A few dressed operators in place of all of T1 and T2: 6 electrons in 7 orbitals of acetylene beside the methyl cation, 2.70 Å apart

Acetylene beside the methyl cation, stacked in parallel 2.70 Å apart (atoms 1 to 4 are the first one's). Its heavy atoms lie in the yz plane. Bond lengths in Å: C1–C2 1.19; C2–H4 1.05. We keep 6 electrons in 7 localized RHF/cc-pVDZ orbitals, and freeze the other 16. Filled in the mean field: 1 = σ(C2–H4), 2 = π(C1–C2), 3 = π′(C1–C2). Empty: 4 = pz(C5), 5 = π*′(C1–C2), 6 = π*(C1–C2), 7 = σ*(C2–H4).

H = Σ h_pq E_pq + ½ Σ (pq|rs)(E_pq E_rs − δ_qr E_ps), where E_pq = a_p†a_q + b_p†b_q, and a and b annihilate up and down electrons. Our bounds are for this finite model, defined by these rounded integrals, with h_pq = h_qp, (pq|rs) = (qp|rs) = (rs|pq) and all others zero. Repulsion integrals under 4 were replaced by their mean field. All energies are in millihartree.
h11 = −3115, h22 = −2599, h33 = −2672, h44 = −1501, h55 = −2373, h66 = −2381, h77 = −2086, h12 = −4, h14 = 12, h17 = −307, h24 = −301, h26 = 216, h35 = 228, h46 = 76, h47 = −6, h67 = −1
(11|11) = 717, (11|22) = 363, (11|33) = 380, (11|44) = 202, (11|55) = 417, (11|66) = 417, (11|77) = 666, (22|22) = 442, (22|33) = 423, (22|44) = 261, (22|55) = 428, (22|66) = 461, (22|77) = 346, (33|33) = 485, (33|44) = 218, (33|55) = 487, (33|66) = 452, (33|77) = 362, (44|44) = 562, (44|55) = 217, (44|66) = 229, (44|77) = 194, (55|55) = 517, (55|66) = 477, (55|77) = 394, (66|66) = 519, (66|77) = 395, (77|77) = 683
(12|12) = 18, (13|13) = 19, (15|15) = 35, (16|16) = 35, (17|17) = 154, (23|23) = 18, (24|24) = 48, (25|25) = 12, (26|26) = 122, (27|27) = 11, (35|35) = 136, (36|36) = 14, (37|37) = 12, (46|46) = 15, (56|56) = 20, (57|57) = 22, (67|67) = 22
(11|12) = 6, (11|14) = −12, (11|17) = 23, (11|24) = 56, (11|26) = −119, (11|35) = −126, (11|46) = −42, (22|17) = 74, (22|24) = 60, (33|17) = 81, (33|24) = 70, (44|12) = −10, (44|16) = 14, (44|17) = 20, (44|24) = −87, (44|67) = 8, (55|14) = −4, (55|17) = 92, (55|24) = 74, (66|17) = 92, (66|24) = 81, (77|12) = 7, (77|14) = −11, (77|17) = −19, (77|24) = 53, (77|26) = −112, (77|35) = −119, (77|46) = −40
(12|14) = 6, (12|16) = −23, (12|27) = 12, (12|47) = 4, (12|67) = −17, (13|15) = −24, (13|37) = 13, (13|57) = −18, (14|16) = −8, (14|27) = 4, (14|35) = 4, (14|67) = −6, (15|37) = −17, (15|57) = 24, (16|24) = −5, (16|27) = −16, (16|47) = −6, (16|67) = 25, (17|24) = 20, (17|26) = −33, (17|35) = −36, (17|46) = −13, (23|34) = 5, (23|56) = 17, (25|36) = 13, (25|45) = 4, (26|35) = 103, (26|46) = 42, (27|47) = 4, (27|67) = −15, (34|56) = 6, (35|46) = 36, (36|45) = 5, (37|57) = −16, (47|67) = −6

Can we bound the energy E of the lowest singlet to within 0.7 with a few well-chosen sums of cubic operators? The variational 2-RDM (two-electron reduced density matrix) lower bound, or bootstrap, is a semidefinite program. Its unknowns are the one- and two-body moments (expectation values), and it minimizes ⟨H⟩ under conditions that the true state meets. The moments that it finds, the minimizer, need not be those of any state. They can be taken real, and averaged over spin rotations and the changes of orbitals' signs that leave H unchanged. We start with the sum rules ⟨N⟩ = 6, ⟨E_pq N⟩ = 6⟨E_pq⟩ and ⟨S²⟩ = 0, and with ⟨O†O⟩ ≥ 0 for every O that removes two electrons (the P condition), adds two (Q) or moves one (G). The three-index conditions T1 and T2 are large, so we impose them only on a few chosen operators, such as eigenvectors of their matrices at the current minimizer. Each can give a separate inequality, or a row of a small matrix, which covers their combinations too. At each step we try further conditions, shortlist them by their results, and from that list keep the cheapest that meets the target, or else the cheapest that gains at least two thirds as much as the best.

For orbital 1, say, α1 = a1†a1, β1 = b1†b1, α1′ = 1 − α1, n1 = E11, m1 = 2 − n1, S1 is its spin, and z1 and d1 project on zero and double occupation. A configuration lists the number of electrons in each orbital. The upper bound comes from a trial state, here the lowest singlet eigenvector, at −10655.76. Its main configurations, with their weights rounded down, are 2220000 93.5%, 2110110 1.9%, 2200200 1.7%, 2020020 1.2%, 0220002 0.58%, 2022000 0.22%. Numbers are computed in floating point unless they are called proved. Proved bounds are rounded outwards. Unproved energies and gains can be off by 1 in their last digit, as we round them so that they add up. Working uses the printed numbers, an expectation value given without working uses the unrounded moments, and a 0 may be a small number rounded.

Step 1. P, Q and G give −10663.44, which leaves a gap of 7.68. We show a few of the moments, rounded, in units of 10⁻⁴. We mostly pick ones that differ a lot from the trial state's, or that a test below depends on.
moment | meaning | trial state | minimizer
z1 | σ(C2–H4) empty | 69 | 107
m1m3 | holes in σ(C2–H4) times holes in π′(C1–C2) | 27 | 237
m3n4 | holes in π′(C1–C2) times electrons in pz(C5) | 6 | 249
n4n5 | electrons in pz(C5) times electrons in π*′(C1–C2) | 6 | 215
E71² | a pair from σ(C2–H4) to σ*(C2–H4) | −1570 | −1804
E31E75 | electrons from σ(C2–H4) to π′(C1–C2) and from π*′(C1–C2) to σ*(C2–H4) | 207 | 297
E62E53 | electrons from π(C1–C2) to π*(C1–C2) and from π′(C1–C2) to π*′(C1–C2) | −2699 | −3067
Against the trial state, the minimizer changes the terms of H that move no electrons by +10.5. Among the others, it saves most on moving two electrons from π(C1–C2) and π′(C1–C2) to π*′(C1–C2) and π*(C1–C2) (−7.5), then a pair from σ(C2–H4) to σ*(C2–H4) (−3.6).
With K = n4 + n5 + n6 + n7 electrons excited, ⟨K(K − 1)⟩/⟨K⟩ would be 1 for double excitations alone. It is 1.11 in the trial state and 1.78 in the minimizer, whose excitations come in larger bunches.

Erdahl's T1 condition is ⟨O†O + OO†⟩ ≥ 0 for any sum O of products of three annihilators. The three-body terms cancel. T2 is like T1, but for products of a creator followed by two annihilators.
We count one eigenvector for each spin multiplet, and mark the quartets with a star. T1's lowest eigenvalues are −68, −59, −55, −53, −50, −45, −44, −42, −42, −42, −38, −36, −35. T2's lowest eigenvalues are −120, −117, −115, −111, −94, −82, −76, −72, −70, −69, −69, −69, −67. The lowest eigenvector of T2 begins 0.44 b5†b5b3 + 0.31 a5†a5b3 − 0.28 a4†a4b3 − 0.28 b4†b4b3 + 0.28 b6†b5b2. These terms carry 52% of its weight, and on their own give ⟨O†O + OO†⟩ = 223, so the small terms are what makes it negative.

To find the numbered tests, we scan thousands of simple three-index inequalities at the minimizer, and pick a few that it breaks, favouring short ones with a large estimated gain.

(1) This tests the amplitude for moving two electrons from σ(C2–H4) and π*′(C1–C2) to π′(C1–C2) and σ*(C2–H4) with the T2 operators u = b1†a1a7 and v = b3†a1a5, writing (u,v) for ⟨u†v + vu†⟩.
(u,u) = ⟨α1β1′α7 + α1′β1α7′⟩ = ⟨½ m1 − z1 + ⅔ S1·S7⟩ = ½(225) − 107 + ⅔(−5) ≈ 2.2
(v,v) = ⟨α1β3′α5 + α1′β3α5′⟩ = ⟨½ m1 − ¼ m1m3 − ¼ m1n5 + ¼ m3n5 + ⅓ S1·S3 + ⅓ S1·S5 + ⅓ S3·S5⟩ = ½(225) − ¼(237) − ¼(231) + ¼(1115) + ⅓(−24) + ⅓(21) + ⅓(−154) ≈ 222
(u,v) = ⟨−a7†b3†b1a5⟩ = ⟨−⅓ E31E75 − ⅙ E71E35⟩ = −⅓(297) − ⅙(−144) = −75
For O = 4u + v, (O,O) = 16(2.2) + 222 + 8(−75) ≈ −343, which is impossible. The trial state gives 136. Mixing in 343/479 ≈ 72% of the trial state would repair it, so alone it can close at most that much of the gap.

T2′ extends T2 by letting each of its two squares add its own single annihilators, on any of the same orbitals, to O. Three sets in braces give the orbitals for each of O's three factors. Eigenvectors halfway to the trial state are taken at the mean of its moments and the minimizer's. Hastings's perturbative operators are [T, a_p] for empty p and [T†, a_p] for filled p, where T = ½ Σ (pi|qj) E_pi E_qj/(ε_i + ε_j − ε_p − ε_q), over filled i, j and empty p, q, has the double excitations of first-order perturbation theory, and ε is the diagonal of the Fock matrix.
A condition's cost is its number of Lagrange multipliers: one for an equation or inequality, and r(r + 1)/2 for each spin block with r rows, which makes 3724 for P, Q and G. Its gain is the rise in the bound when we add it and solve again.
To search for good orbitals for a type of condition, we estimate the gains of many choices, solve with up to three of the most promising, and list the best. Other candidates may just take the orbitals of a numbered test. In all we solve with 14 conditions, and list 12.
condition | cost | gain
(1) alone | 1 | 0.39
11 lowest T1 eigenvectors as separate inequalities | 11 | 1.24
11 lowest T2 eigenvectors as separate inequalities | 11 | 1.38
22 lowest T1 eigenvectors as separate inequalities | 22 | 1.30
22 lowest T2 eigenvectors as separate inequalities | 22 | 1.45
11 lowest T1 eigenvectors as one matrix | 66 | 1.42
11 lowest T1 eigenvectors halfway to the trial state as one matrix | 66 | 1.82
11 lowest T2 eigenvectors as one matrix | 66 | 1.54
11 lowest T2 eigenvectors halfway to the trial state as one matrix | 66 | 2.60
T2′ on the commutators [H, a_p] | 231 | 0.00
T2′ on the perturbative operators | 231 | 0.71
T1 on {1,3}{5,7}{1,3,4,7} | 289 | 0.84
We keep the 11 lowest T2 eigenvectors halfway to the trial state as one matrix, and the gap falls to 5.08.

Step 2.
moment | meaning | trial state | minimizer
z1 | σ(C2–H4) empty | 69 | 98
n6n7 | electrons in π*(C1–C2) times electrons in σ*(C2–H4) | 22 | 101
S1·S5 | spin correlation of σ(C2–H4) and π*′(C1–C2) | 1 | −8
S2·S3 | spin correlation of π(C1–C2) and π′(C1–C2) | −64 | −94
E62E53 | electrons from π(C1–C2) to π*(C1–C2) and from π′(C1–C2) to π*′(C1–C2) | −2699 | −2943
⟨K(K − 1)⟩/⟨K⟩ is 1.33, against 1.11 in the trial state.

T1's lowest eigenvalues are −34, −32, −31, −26, −23, −20, −19, −18, −17, −12, −11, −9.4, −8.5. T2's lowest eigenvalues are −47, −46, −45, −44, −43, −41, −37, −35, −35, −34, −34, −32, −32*. The lowest eigenvector of T2 begins 0.57 a5†a7b1 + 0.41 b5†b7b1 + 0.33 a1†a3b1 + 0.24 a5†a6b2 + 0.21 b1†b3b1. These terms carry 70% of its weight, and on their own give ⟨O†O + OO†⟩ = 446.

(2) This tests the amplitude for moving two electrons from σ(C2–H4) and π*′(C1–C2) to π′(C1–C2) and σ*(C2–H4) with the T2 operators u = b1†a1a5, v = b1†a3a7 and w = b3†a1a7.
(u,u) = ⟨α1β1′α5 + α1′β1α5′⟩ = ⟨½ m1 − z1 + ⅔ S1·S5⟩ = ½(202) − 98 + ⅔(−8) ≈ −2.3, which is already impossible
(v,v) = ⟨β1′α3α7 + β1α3′α7′⟩ = ⟨½ m3 − ¼ m1m3 + ¼ m1n7 − ¼ m3n7 + ⅓ S1·S3 + ⅓ S1·S7 + ⅓ S3·S7⟩ = ½(675) − ¼(86) + ¼(366) − ¼(94) + ⅓(−2) + ⅓(−2) + ⅓(2) ≈ 383
(w,w) = ⟨α1β3′α7 + α1′β3α7′⟩ = ⟨½ m1 − ¼ m1m3 − ¼ m1n7 + ¼ m3n7 + ⅓ S1·S3 + ⅓ S1·S7 + ⅓ S3·S7⟩ = ½(202) − ¼(86) − ¼(366) + ¼(94) + ⅓(−2) + ⅓(−2) + ⅓(2) ≈ 10.8
(u,v) = ⟨a3†a7†a5a1⟩ = ⟨⅙ E31E75 − ⅙ E71E35⟩ = ⅙(232) − ⅙(−147) ≈ 63
(u,w) = ⟨−a7†b1†b3a5⟩ = ⟨−⅓ E13E75 − ⅙ E73E15⟩ = −⅓(5) − ⅙(8) = −3
(v,w) = ⟨−a3†b3†b1a1⟩ = ⟨−½ E31²⟩ = −½(104) = −52
For O = 5u − v − w, (O,O) = 25(−2.3) + 383 + 10.8 − 10(63) − 10(−3) + 2(−52) ≈ −368, which is impossible. The trial state gives 237. So alone it can close at most 368/605 ≈ 61% of the gap.

We solve with 11 conditions, and list 10.
condition | cost | gain
lowest T2 eigenvector | 1 | 0.85
(2) alone | 1 | 0.20
11 lowest T1 eigenvectors as separate inequalities | 11 | 0.90
11 lowest T2 eigenvectors as separate inequalities | 11 | 1.34
11 lowest T1 eigenvectors as one matrix | 66 | 1.36
11 lowest T1 eigenvectors halfway to the trial state as one matrix | 66 | 1.61
11 lowest T2 eigenvectors as one matrix | 66 | 1.57
T2 on {1,3}†{1,3}{5,7} | 172 | 0.32
22 lowest T1 eigenvectors as one matrix | 181 | 1.61
11 lowest T2 eigenvectors in one matrix with those kept | 253 | 1.80
We keep the 11 lowest T2 eigenvectors as separate inequalities, and the gap falls to 3.74.

Step 3.
moment | meaning | trial state | minimizer
n4 | electrons in pz(C5) | 57 | 93
m1m3 | holes in σ(C2–H4) times holes in π′(C1–C2) | 27 | 86
m1n7 | holes in σ(C2–H4) times electrons in σ*(C2–H4) | 285 | 326
m2n7 | holes in π(C1–C2) times electrons in σ*(C2–H4) | 30 | 72
E62E53 | electrons from π(C1–C2) to π*(C1–C2) and from π′(C1–C2) to π*′(C1–C2) | −2699 | −2818

T1's lowest eigenvalues are −26, −22, −18, −18, −18, −14, −13, −13, −12*, −10, −8.7, −8.2, −7.7*. T2's lowest eigenvalues are −33, −31, −30, −28, −27, −26, −26, −25, −25, −24, −23, −22, −21. The lowest eigenvector of T2 begins 0.41 b6†b7b1 + 0.41 a6†a7b1 − 0.20 a7†b7a7 − 0.19 b7†b7b1 − 0.16 a5†b7a5. These terms carry 44% of its weight, and on their own give ⟨O†O + OO†⟩ = 17.

(3) This tests the amplitude for moving two electrons from σ(C2–H4) and π*(C1–C2) to π(C1–C2) and σ*(C2–H4) with the T1 operators u = b1a2a7, v = a1b1a4 and w = a1b1a6.
(u,u) = ⟨β1α2α7 + β1′α2′α7′⟩ = ⟨½ n7 + ¼ m1m2 − ¼ m1n7 − ¼ m2n7 − ⅓ S1·S2 − ⅓ S1·S7 + ⅓ S2·S7⟩ = ½(174) + ¼(59) − ¼(326) − ¼(72) − ⅓(−13) − ⅓(−8) + ⅓(−9) = 6.25
(v,v) = ⟨α1β1α4 + α1′β1′α4′⟩ = ⟨½ n4 + z1 − ½ m1n4⟩ = ½(93) + 79 − ½(56) = 97.5
(w,w) = ⟨α1β1α6 + α1′β1′α6′⟩ = ⟨½ n6 + z1 − ½ m1n6⟩ = ½(519) + 79 − ½(68) = 304.5
(u,v) = ⟨−a2†a7†a4a1⟩ = ⟨−⅙ E21E74 + ⅙ E71E24⟩ = −⅙(−67) + ⅙(86) = 25.5
(u,w) = ⟨−a2†a7†a6a1⟩ = ⟨−⅙ E21E76 + ⅙ E71E26⟩ = −⅙(216) + ⅙(−146) ≈ −60
(v,w) = ⟨a6†a4 − a6†a4α1′ − a6†a4β1′⟩ = ⟨½ E64 − ½ E64m1⟩ = ½(−4) − ½(−13) = 4.5
For O = 4u − v + w, (O,O) = 16(6.25) + 97.5 + 304.5 − 8(25.5) + 8(−60) − 2(4.5) = −191, which is impossible. The trial state gives 84.

We solve with 12 conditions, and list 11.
condition | cost | gain
lowest T1 eigenvector | 1 | 0.16
lowest T2 eigenvector | 1 | 0.23
(3) with any coefficients | 6 | 0.09
11 lowest T1 eigenvectors as separate inequalities | 11 | 0.36
11 lowest T2 eigenvectors as separate inequalities | 11 | 0.34
22 lowest T1 eigenvectors as separate inequalities | 22 | 0.37
11 lowest T1 eigenvectors as one matrix | 56 | 0.45
11 lowest T2 eigenvectors as one matrix | 66 | 0.44
T1 on {1}{4,6,7}{1,2,4,6,7} | 192 | 0.21
T2′ on the perturbative operators | 231 | 0.05
11 lowest T2 eigenvectors in one matrix with those kept | 561 | 0.87
We keep the 11 lowest T2 eigenvectors in one matrix with those kept, and the gap falls to 2.87.

Step 4. The unit is now 10⁻⁵.
moment | meaning | trial state | minimizer
m1n4 | holes in σ(C2–H4) times electrons in pz(C5) | 108 | 438
m1n7 | holes in σ(C2–H4) times electrons in σ*(C2–H4) | 2851 | 3157
m2n7 | holes in π(C1–C2) times electrons in σ*(C2–H4) | 299 | 507
n4n7 | electrons in pz(C5) times electrons in σ*(C2–H4) | 75 | 368
E62E53 | electrons from π(C1–C2) to π*(C1–C2) and from π′(C1–C2) to π*′(C1–C2) | −26987 | −27951
Against the trial state, the minimizer changes the terms of H that move no electrons by +3.65. Among the others, it saves most on moving two electrons from π(C1–C2) and π′(C1–C2) to π*′(C1–C2) and π*(C1–C2) (−2.00), then a pair from π′(C1–C2) to π*′(C1–C2) (−1.03), then two electrons from σ(C2–H4) and π′(C1–C2) to π*′(C1–C2) and σ*(C2–H4) (−0.94).

T1's lowest eigenvalues are −83, −82, −69, −63, −57, −53, −50, −38, −35, −31, −22, −21*, −19. T2's lowest eigenvalues are −153, −139, −139, −131, −127, −118, −117, −114, −111, −103, −103, −98, −95. The lowest eigenvector of T2 begins 0.34 b6†b6b2 − 0.24 a4†a7b6 + 0.20 a2†b6a1 − 0.20 b4†b7b6 + 0.19 b5†b6b3. These terms carry 29% of its weight, and on their own give ⟨O†O + OO†⟩ = 853.

(4) This tests the amplitude for moving a pair from σ(C2–H4) to π′(C1–C2) with the T1 operators u = a1b1a7, v = a2b2a7 and w = a3b3a7.
(u,u) = ⟨α1β1α7 + α1′β1′α7′⟩ = ⟨½ n7 + z1 − ½ m1n7⟩ = ½(1710) + 724 − ½(3157) = 0.5
(v,v) = ⟨α2β2α7 + α2′β2′α7′⟩ = ⟨½ n7 + z2 − ½ m2n7⟩ = ½(1710) + 1768 − ½(507) = 2369.5
(w,w) = ⟨α3β3α7 + α3′β3′α7′⟩ = ⟨½ n7 + z3 − ½ m3n7⟩ = ½(1710) + 2011 − ½(350) = 2691
(u,v) = ⟨a2†b2†b1a1⟩ = ⟨½ E21²⟩ = ½(470) = 235
(u,w) = ⟨a3†b3†b1a1⟩ = ⟨½ E31²⟩ = ½(577) = 288.5
(v,w) = ⟨a3†b3†b2a2⟩ = ⟨½ E32²⟩ = ½(952) = 476
For O = 12u − v − w, (O,O) = 144(0.5) + 2369.5 + 2691 − 24(235) − 24(288.5) + 2(476) = −6479.5, which is impossible. The trial state gives 3220. So alone it can close at most 6479.5/9699.5 ≈ 67% of the gap.

We solve with 12 conditions, and list 10.
condition | cost | gain
lowest T2 eigenvector | 1 | 0.12
(4) alone | 1 | 0.07
11 lowest T1 eigenvectors as separate inequalities | 11 | 0.18
11 lowest T2 eigenvectors as separate inequalities | 11 | 0.29
10 lowest T1 eigenvectors halfway to the trial state as one matrix | 46 | 0.38
11 lowest T1 eigenvectors as one matrix | 66 | 0.35
11 lowest T2 eigenvectors as one matrix | 66 | 0.39
17 lowest T1 eigenvectors as one matrix | 111 | 0.39
T1 on {7}{1,2,5,6}{1,2,5,6} | 157 | 0.11
11 lowest T2 eigenvectors in one matrix with those kept | 990 | 0.68
We keep the 11 lowest T2 eigenvectors in one matrix with those kept, and the gap falls to 2.19.

Step 5. The unit is now 10⁻⁴.
moment | meaning | trial state | minimizer
d7 | σ*(C2–H4) doubly occupied | 63 | 68
n4 | electrons in pz(C5) | 57 | 72
m1m2 | holes in σ(C2–H4) times holes in π(C1–C2) | 31 | 56
E31E75 | electrons from σ(C2–H4) to π′(C1–C2) and from π*′(C1–C2) to σ*(C2–H4) | 207 | 226
E52E63 | electrons from π(C1–C2) to π*′(C1–C2) and from π′(C1–C2) to π*(C1–C2) | 550 | 666

T1's lowest eigenvalues are −6.3, −6.2, −6.2, −6.1, −4.4, −4.2, −4.0, −2.3, −2.3, −2.3*, −2.1*, −1.9, −1.3*. T2's lowest eigenvalues are −10, −10, −9.6, −9.3, −9.1, −8.7, −8.7, −7.9, −7.8, −7.8*, −7.3, −7.2, −6.9*. The lowest eigenvector of T2 begins 0.41 a6†b6a5 + 0.34 b5†b5b3 + 0.34 a2†b6a3 + 0.32 b2†b6b3 + 0.29 b6†b6b5. These terms carry 59% of its weight, and on their own give ⟨O†O + OO†⟩ = 57.

(5) This tests the amplitude for moving two electrons from σ(C2–H4) and π*′(C1–C2) to π′(C1–C2) and σ*(C2–H4) with the T2 operators u = b7†a1a7, v = b5†a3a7 and w = b6†a2a7.
(u,u) = ⟨α1α7β7′ + α1′α7′β7⟩ = ⟨½ n7 − d7 + ⅔ S1·S7⟩ = 10
(v,v) = ⟨α3β5′α7 + α3′β5α7′⟩ = ⟨½ n7 + ¼ m3n5 − ¼ m3n7 − ¼ n5n7 + ⅓ S3·S5 + ⅓ S3·S7 + ⅓ S5·S7⟩ = 262
(w,w) = ⟨α2β6′α7 + α2′β6α7′⟩ = ⟨½ n7 + ¼ m2n6 − ¼ m2n7 − ¼ n6n7 + ⅓ S2·S6 + ⅓ S2·S7 + ⅓ S6·S7⟩ = 210
(u,v) = ⟨−a3†b7†b5a1⟩ = ⟨−⅓ E31E75 − ⅙ E71E35⟩ = −49
(u,w) = ⟨−a2†b7†b6a1⟩ = ⟨−⅓ E21E76 − ⅙ E71E26⟩ = −39
(v,w) = ⟨−a3†b6†b5a2⟩ = ⟨−⅓ E32E65 − ⅙ E62E35⟩ = 72
For O = 7u + v + w, (O,O) = 49(10) + 262 + 210 + 14(−49) + 14(−39) + 2(72) = −126, which is impossible. The trial state gives 108.

condition | cost | gain
lowest T1 eigenvector | 1 | 0.03
(5) with any coefficients | 6 | 0.02
11 lowest T1 eigenvectors as separate inequalities | 11 | 0.13
11 lowest T2 eigenvectors as separate inequalities | 11 | 0.17
9 lowest T1 eigenvectors halfway to the trial state as one matrix | 31 | 0.23
11 lowest T1 eigenvectors as one matrix | 48 | 0.22
11 lowest T2 eigenvectors halfway to the trial state as one matrix | 48 | 0.39
11 lowest T2 eigenvectors as one matrix | 56 | 0.29
T2 on {1,5}†{1,5}{4,7} | 172 | 0.00
11 lowest T2 eigenvectors in one matrix with those kept | 1486 | 0.49
We keep the 11 lowest T2 eigenvectors halfway to the trial state as one matrix, and the gap falls to 1.80.

Step 6.
moment | meaning | trial state | minimizer
n4 | electrons in pz(C5) | 57 | 76
S2·S3 | spin correlation of π(C1–C2) and π′(C1–C2) | −64 | −73
S2·S6 | spin correlation of π(C1–C2) and π*(C1–C2) | −131 | −140
E42 | an electron from π(C1–C2) to pz(C5) | −26 | −94
E62E53 | electrons from π(C1–C2) to π*(C1–C2) and from π′(C1–C2) to π*′(C1–C2) | −2699 | −2867

T1's lowest eigenvalues are −6.9, −5.7, −4.6, −3.9, −3.4, −2.7, −2.7, −1.8*, −1.3, −0.8*, −0.6, −0.5, −0.4*. T2's lowest eigenvalues are −9.2, −8.0, −7.8, −7.7, −7.4, −7.0, −6.7, −6.4, −6.2, −5.8, −5.5*, −5.4, −5.1. The lowest eigenvector of T2 begins 0.45 b5†b7b1 − 0.37 b5†b5b3 + 0.34 a5†a7b1 − 0.28 a5†b5a3 + 0.24 a5†a6b1. These terms carry 59% of its weight, and on their own give ⟨O†O + OO†⟩ = 93.

We solve with 10 conditions, and list 9.
condition | cost | gain
lowest T1 eigenvector | 1 | 0.02
lowest T2 eigenvector | 1 | 0.05
11 lowest T1 eigenvectors as separate inequalities | 11 | 0.07
11 lowest T2 eigenvectors as separate inequalities | 11 | 0.13
6 lowest T1 eigenvectors halfway to the trial state as one matrix | 16 | 0.10
11 lowest T1 eigenvectors as one matrix | 48 | 0.09
11 lowest T2 eigenvectors as one matrix | 56 | 0.18
T1 on {3}{1,2,3}{5,6,7} | 141 | 0.00
11 lowest T2 eigenvectors in one matrix with those kept | 2022 | 0.50
We keep the 11 lowest T2 eigenvectors in one matrix with those kept, and the gap falls to 1.30.

We stop here, at our limit of six steps.

These six additions cost 3698, and fall short of the target. Leaving out each addition in turn would lose 0.00, 0.00, 0.00, 0.00, 0.00 and 0.50. For comparison, P, Q and G would leave 2.86 with all of T1 at a cost of 6958, or 0.47 with all of T2′ at a cost of 74781.

For the conditions that we kept, the Lagrange multipliers write H as a constant plus terms with nonnegative expectation values (a sum-of-squares certificate, too long to print). Rounding them and the trial state, checking in exact arithmetic and rounding the result outwards proves −10657.07 ≤ E ≤ −10655.76.
Evaluating the certificate in the trial state shows where the remaining gap is, rounded so as to add up: 0.06 in P, 0.02 in Q, 0.48 in G and 0.74 in step 6's addition. The other conditions have under 0.01 each.